A moment bootstrap for the Hubbard model on a two-dimensional net with 8-rings and three sites per cell at n = 2/3

Spin-½ electrons move on an infinite two-dimensional lattice with sites A, B and C in each cell. Each cell's bonds, with the far end's cell offset in brackets, are of two types:
  α: A–C, A–C(1,0)
  β: B–C, B–A(0,1)
Coordination numbers are 3 for A and C, and 2 for B.

  H = −Σ_bonds t T_ij + Σ_sites U d_i,

with T_ij = Σ_σ (c†_iσ c_jσ + h.c.), n_i = n_i↑ + n_i↓ and d_i = n_i↑ n_i↓. Here t = 1 and U = 2. There are n = 2/3 electrons per site, or 2 per cell, and e is the ground-state energy per site. Which families of operators raise the lower bound on e most?

Bounds on e are rounded outwards (lower ones down, upper ones up). Gaps and percentages come from the rounded bounds.

For any operators O_a, the matrix ⟨O_a† O_b⟩ is positive semidefinite. The expectation values (moments) of a ground state averaged over the symmetries of H obey this. So the least energy of all symmetric moments that do, and that have the given density, is a lower bound, which a sum of squares certifies. Sites are named by position, so B10 is site B of cell (1,0). The equations of motion
  [c↑(A01), H] = −[c↑(B00) + c↑(C01) + c↑(C11)] + 2 n↓(A01) c↑(A01),
  [c↑(B00), H] = 2 n↓(B00) c↑(B00) − [c↑(C00) + c↑(A01)]
suggest which O to try.

Positive density matrices on single bonds, kept throughout, give e ≥ −1.6494. At that optimum the amplitudes g = ⟨c†_i↑ c_j↑⟩ around site A have Σg² = 2 × 0.364² + 0.309² ≈ 0.360, above Pauli's limit ⟨n↑⟩(1 − ⟨n↑⟩) = 0.370 × 0.630 ≈ 0.233. Operators are taken from windows: those of radius 0 to 3, counted in bonds, around the site B00 hold 1, 3, 7 and 15 sites. Taking as O every c_i and c†_i in the largest window gives −1.2930. That optimum has Σg² = 2 × 0.247² + 0.246² ≈ 0.183. The site is empty, spin up, spin down or doubly occupied with probabilities 0.2848, 0.35025, 0.35025 and 0.0147, for which Cauchy–Schwarz allows 0.35025(√0.2848 + √0.0147)² ≈ 0.150, so no state has these moments. Adding b_iσ = (2n_i,−σ − 1)c_iσ gives −1.1648. With windows of radius 0, 1, 2 and 3 this bound is −1.6494, −1.6299, −1.2539 and −1.1648.

Upper bounds come from trial states. Uncorrelated sites, filled at random so as to minimize just the on-site terms, have energy 0. A Hartree–Fock state with no appreciable local spins and about equal densities on equivalent sites gives e ≤ −1.0549. Separate strips holding 15/16 of the bonds, in matrix-product states of bond dimension 50, give e ≤ −0.9330. A gap is the distance from a lower bound to −1.0549, relative to the energy 1.0549 gained over the uncorrelated sites.

Each round now tries every remaining family and keeps the best. One-site operators fill the window of radius 3, and the others that of radius 2, which has 6 bonds. Here a pair i, j is a bond; a triple i, j, k is any three connected sites; l is two bonds from i; ñ_i = n_i − 1; S is the spin. Adjoints and all spin components are included. The 4-site ρ is the density matrix of the sites A00 A10 B10 C10. A ground state also has ⟨[H, O]⟩ = 0, which is tried for number-conserving O of low degree whose equation needs no new moments. Each entry is the rise of the rounded lower bound, in percent of the distance 0.1099 from −1.1648 to the upper bound, and 0 stands for anything under 0.05.
family | new moments at first | round 1 | round 2 | round 3 | round 4 | round 5 | round 6
{n_i, n_i², S_i, c†_i c_j} | 168 | 0.3 | 0 | 0 | 0.1 | 0 | 0
{c_i c_i, c_i c_j} | 51 | 0 | 0 | 0 | 0 | 0 | 0
ñ_i c_j | 94 | 9.3 | 1.1 | 0.8 | 0.6 | 0.3 | 0.5
S_i c_j | 104 | 14.8 | kept | kept | kept | kept | kept
c†_i c_j c_j | 93 | 2.8 | 0.5 | 0.8 | 0.8 | 0.3 | 0.4
S_i S_j | 15 | 0 | 0 | 0 | 0 | 0 | 0
S_i b_j | 104 | 7.6 | 0.9 | 1.5 | 1.3 | kept | kept
ñ_i ñ_j c_k | 306 | 0 | 0 | 0 | 0.5 | 0.1 | 0.2
c†_i c_l | 35 | 0 | 0 | 0 | 0 | 0 | 0
S_i c_l | 134 | 1.1 | 4.4 | kept | kept | kept | kept
4-site ρ | 491 | 9.6 | 0.9 | 1.5 | kept | kept | kept
⟨[H, O]⟩ = 0 | 0 | 2.2 | 0.1 | 1.0 | 0.8 | 0.8 | kept
Once S_i c_j is in, the gain from S_i c_l grows from 1.1% to 4.4%. Once S_i c_l is in, the gain from ⟨[H, O]⟩ = 0 grows from 0.1% to 1.0%. Most of what 4-site ρ offered in round 1 is also supplied by S_i c_j. Most of what ñ_i c_j offered in round 1 is also supplied by S_i c_j.

In the ladder each row adds to those above it. The last columns are some uncertified means at one optimum. Sums and limits use their unrounded values.
added | moments | largest matrix | seconds for this solve alone | lower bound | gap | d_i on A and C | T_ij on α | T_ij on β | S_i·S_j on α | S_i·S_j on β | Σg² | its Cauchy–Schwarz limit
bonds only | 22 | 4 | <0.1 | −1.6494 | 56% | 0.093 | 1.455 | 1.234 | −0.220 | −0.103 | 0.360 | 0.224
c_i | 43 | 15 | <0.1 | −1.2930 | 23% | 0.015 | 0.990 | 0.984 | −0.323 | −0.188 | 0.183 | 0.150
b_i | 94 | 30 | <0.1 | −1.1648 | 10% | 0.059 | 0.909 | 0.980 | −0.212 | −0.111 | 0.163 | 0.206
S_i c_j | 198 | 42 | 0.1 | −1.1485 | 8.9% | 0.078 | 0.931 | 0.977 | −0.105 | −0.112 | 0.168 | 0.217
S_i c_l | 362 | 56 | 0.3 | −1.1437 | 8.4% | 0.079 | 0.930 | 0.980 | −0.107 | −0.108 | 0.168 | 0.218
4-site ρ | 809 | 56 | 2 | −1.1420 | 8.3% | 0.080 | 0.933 | 0.977 | −0.106 | −0.110 | 0.169 | 0.219
S_i b_j | 950 | 68 | 2 | −1.1406 | 8.1% | 0.082 | 0.934 | 0.978 | −0.106 | −0.110 | 0.169 | 0.219
⟨[H, O]⟩ = 0 | 950 | 68 | 2 | −1.1397 | 8.0% | 0.085 | 0.939 | 0.978 | −0.106 | −0.109 | 0.170 | 0.221
ñ_i c_j | 1074 | 80 | 3 | −1.1392 | 8.0% | 0.086 | 0.940 | 0.978 | −0.105 | −0.109 | 0.170 | 0.221
all the others at once | 1817 | 113 | 6 | −1.1379 | 7.9% | 0.088 | 0.944 | 0.978 | −0.105 | −0.107 | 0.171 | 0.222

From the bound −1.1392 after round 6, leaving out c_i costs 0.1160; b_i costs 0.0225; S_i c_j costs 0.0074; S_i c_l costs 0.0056; S_i b_j costs 0.0011; ⟨[H, O]⟩ = 0 costs 0.0011; 4-site ρ costs 0.0008; ñ_i c_j costs 0.0005.

The gap 0.0830 of the best bound splits among the terms of H by the difference of their uncertified means:
term | coefficient per site | mean in the bound | in the best trial state | part of the gap
d_i on A and C | 4/3 | 0.08790 | 0.12481 | 0.0492
d_i on B | 2/3 | 0.03967 | 0.08610 | 0.0310
T_ij on α bonds | −2/3 | 0.94383 | 0.91499 | 0.0192
T_ij on β bonds | −2/3 | 0.97838 | 1.00317 | −0.0165
These approximate parts add up to 0.0829.

Result: −1.1379 ≤ e ≤ −1.0549, a gap of 7.9%.